The zero-point energy of springs on a graph of five sites and five bonds

Each site has a position x and a momentum p = −i∂/∂x. Enclose the lowest eigenvalue E₀ of
  (a) 2H = Σ pᵢ² + x₁² + x₂² + x₃² + x₄² + x₅² + (x₁ − x₂)² + (x₂ − x₃)² + (x₂ − x₄)² + (x₃ − x₄)² + (x₄ − x₅)²
  (b) 2H = Σ pᵢ² + x₁² + x₂² + x₃² + x₄² + x₅² + (x₁ − x₂)² + 2(x₂ − x₃)² + 4(x₂ − x₄)² + 2(x₃ − x₄)² + (x₄ − x₅)²
  (c) 2H = Σ pᵢ² + 4x₁² + 2x₂² + 4x₃² + 2x₄² + 4x₅² + 3(x₁ − x₂)² + (x₂ − x₃)² + 2(x₂ − x₄)² + (x₃ − x₄)² + 3(x₄ − x₅)²

Bounds are rounded outwards (lower ones down, upper ones up), and the rounded matrix W has its diagonal lowered where the proof needs it. Percentages come from the rounded numbers as printed.

(a) The potential is xᵀKx/2, with K = [[2, −1, 0, 0, 0], [−1, 4, −1, −1, 0], [0, −1, 3, −1, 0], [0, −1, −1, 4, −1], [0, 0, 0, −1, 2]]. Dropping the springs gives E₀ ≥ 5/2 = 2.5, and a product of Gaussians gives E₀ ≤ ½Σ√Kᵢᵢ = 2 + √2 + √3/2 ≤ 4.2803. The exact answer is ½ tr √K, so let W be a rounded, symmetric √K. With A = ∇ + Wx and R = K − W², 2H = A†·A + ΣWᵢᵢ + xᵀRx. If R is diagonally dominant then R ⪰ 0, and ½ tr W is a lower bound. The energy of the state exp(−xᵀWx/2) exceeds that by ¼ tr(RW⁻¹), which is at most (tr R)/(4w) if W ⪰ w > 0.

Take W = [[1.2, −0.3, 0, 0, 0], [−0.3, 1.8, −0.3, −0.3, 0], [0, −0.3, 1.5, −0.3, 0], [0, −0.3, −0.3, 1.8, −0.3], [0, 0, 0, −0.3, 1.2]].
Then R = [[0.47, −0.1, −0.09, −0.09, 0], [−0.1, 0.49, −0.1, −0.01, −0.09], [−0.09, −0.1, 0.57, −0.1, −0.09], [−0.09, −0.01, −0.1, 0.49, −0.1], [0, −0.09, −0.09, −0.1, 0.47]], whose diagonal dominates by 0.19, 0.19, 0.19, 0.19, 0.19. So E₀ ≥ 3.75. Gershgorin's discs give w = 0.9, and E₀ ≤ 3.75 + 2.49/(4·0.9) = 533/120 ≤ 4.4417, which does not improve on the earlier upper bound.

Take W = [[1.32, −0.3, −0.04, −0.04, 0], [−0.3, 1.88, −0.3, −0.28, −0.04], [−0.04, −0.3, 1.64, −0.3, −0.04], [−0.04, −0.28, −0.3, 1.88, −0.3], [0, −0.04, −0.04, −0.3, 1.32]].
Then R = [[0.1644, −0.0632, 0.0164, 0.032, −0.0256], [−0.0632, 0.2056, −0.0416, −0.0612, 0.032], [0.0164, −0.0416, 0.1272, −0.0416, 0.0164], [0.032, −0.0612, −0.0416, 0.2056, −0.0632], [−0.0256, 0.032, 0.0164, −0.0632, 0.1644]], whose diagonal dominates by 0.0272, 0.0076, 0.0112, 0.0076, 0.0272. So E₀ ≥ 4.02. Gershgorin's discs give w = 0.94, and E₀ ≤ 4.02 + 0.8672/(4·0.94) = 9989/2350 ≤ 4.2507.

Hence 4.02 ≤ E₀ ≤ 4.2507, a gap of 13% of the upper bound on what the springs add (4.2507 − 2.5 = 1.7507). Numerically (uncertified) E₀ ≈ 4.1489, so the lower bound has 56% of the slack.

(b) Now K = [[2, −1, 0, 0, 0], [−1, 8, −2, −4, 0], [0, −2, 5, −2, 0], [0, −4, −2, 8, −1], [0, 0, 0, −1, 2]]. Without springs, E₀ ≥ 5/2 = 2.5, and a product of Gaussians gives E₀ ≤ ½Σ√Kᵢᵢ = 3√2 + √5/2 ≤ 5.3607.

Keeping only the diagonal and the bonds, take W = [[1.2, −0.3, 0, 0, 0], [−0.3, 2.4, −0.5, −0.8, 0], [0, −0.5, 1.9, −0.5, 0], [0, −0.8, −0.5, 2.4, −0.3], [0, 0, 0, −0.3, 1.2]].
Then R = [[0.47, 0.08, −0.15, −0.24, 0], [0.08, 1.26, −0.25, −0.41, −0.24], [−0.15, −0.25, 0.89, −0.25, −0.15], [−0.24, −0.41, −0.25, 1.26, 0.08], [0, −0.24, −0.15, 0.08, 0.47]], whose diagonal dominates by 0, 0.28, 0.09, 0.28, 0. So E₀ ≥ 4.55. Gershgorin's discs give w = 0.8, and E₀ ≤ 4.55 + 4.35/(4·0.8) = 1891/320 ≤ 5.9094, which does not improve on the earlier upper bound.

Take W = [[1.34, −0.26, −0.04, −0.06, −0.02], [−0.26, 2.62, −0.52, −0.82, −0.06], [−0.04, −0.52, 2.08, −0.52, −0.04], [−0.06, −0.82, −0.52, 2.62, −0.26], [−0.02, −0.06, −0.04, −0.26, 1.34]].
Then R = [[0.1312, −0.0416, −0.0304, −0.0016, 0.0208], [−0.0416, 0.1216, 0.0048, −0.0048, −0.0016], [−0.0304, 0.0048, 0.1296, 0.0048, −0.0304], [−0.0016, −0.0048, 0.0048, 0.1216, −0.0416], [0.0208, −0.0016, −0.0304, −0.0416, 0.1312]], whose diagonal dominates by 0.0368, 0.0688, 0.0592, 0.0688, 0.0368. So E₀ ≥ 5. Gershgorin's discs give w = 0.96, and E₀ ≤ 5 + 0.6352/(4·0.96) ≤ 5.1655.

Hence 5 ≤ E₀ ≤ 5.1655, a gap of 6.2% of the upper bound on what the springs add (5.1655 − 2.5 = 2.6655). Numerically E₀ ≈ 5.0918, so the lower bound has 55% of the slack.

(c) Now K = [[7, −3, 0, 0, 0], [−3, 8, −1, −2, 0], [0, −1, 6, −1, 0], [0, −2, −1, 8, −3], [0, 0, 0, −3, 7]]. Without springs, E₀ ≥ 3 + √2 ≥ 4.4142, and a product of Gaussians gives E₀ ≤ ½Σ√Kᵢᵢ = 2√2 + √6/2 + √7 ≤ 6.6990.

Take W = [[2.4, −0.6, 0, 0, 0], [−0.6, 2.6, −0.2, −0.4, 0], [0, −0.2, 2.3, −0.2, 0], [0, −0.4, −0.2, 2.6, −0.6], [0, 0, 0, −0.6, 2.4]].
Then R = [[0.88, 0, −0.12, −0.24, 0], [0, 0.68, −0.1, 0.04, −0.24], [−0.12, −0.1, 0.63, −0.1, −0.12], [−0.24, 0.04, −0.1, 0.68, 0], [0, −0.24, −0.12, 0, 0.88]], whose diagonal dominates by 0.52, 0.3, 0.19, 0.3, 0.52. So E₀ ≥ 6.15. Gershgorin's discs give w = 1.4, and E₀ ≤ 6.15 + 3.75/(4·1.4) = 3819/560 ≤ 6.8197, which does not improve on the earlier upper bound.

Take W = [[2.5, −0.55, −0.05, −0.05, 0], [−0.55, 2.65, −0.2, −0.4, −0.05], [−0.05, −0.2, 2.3, −0.2, −0.05], [−0.05, −0.4, −0.2, 2.65, −0.55], [0, −0.05, −0.05, −0.55, 2.5]].
Then R = [[0.4425, −0.1975, 0.12, 0.0275, −0.0575], [−0.1975, 0.4725, −0.12, 0.025, 0.0275], [0.12, −0.12, 0.625, −0.12, 0.12], [0.0275, 0.025, −0.12, 0.4725, −0.1975], [−0.0575, 0.0275, 0.12, −0.1975, 0.4425]], whose diagonal dominates by 0.04, 0.1025, 0.145, 0.1025, 0.04. So E₀ ≥ 6.3. Gershgorin's discs give w = 1.45, and E₀ ≤ 6.3 + 2.455/(4·1.45) = 7799/1160 ≤ 6.7233, which does not improve on the earlier upper bound.

Hence 6.3 ≤ E₀ ≤ 6.6990, a gap of 17% of the upper bound on what the springs add (6.699 − 4.4142 = 2.2848). Numerically E₀ ≈ 6.5345, so the lower bound has 59% of the slack.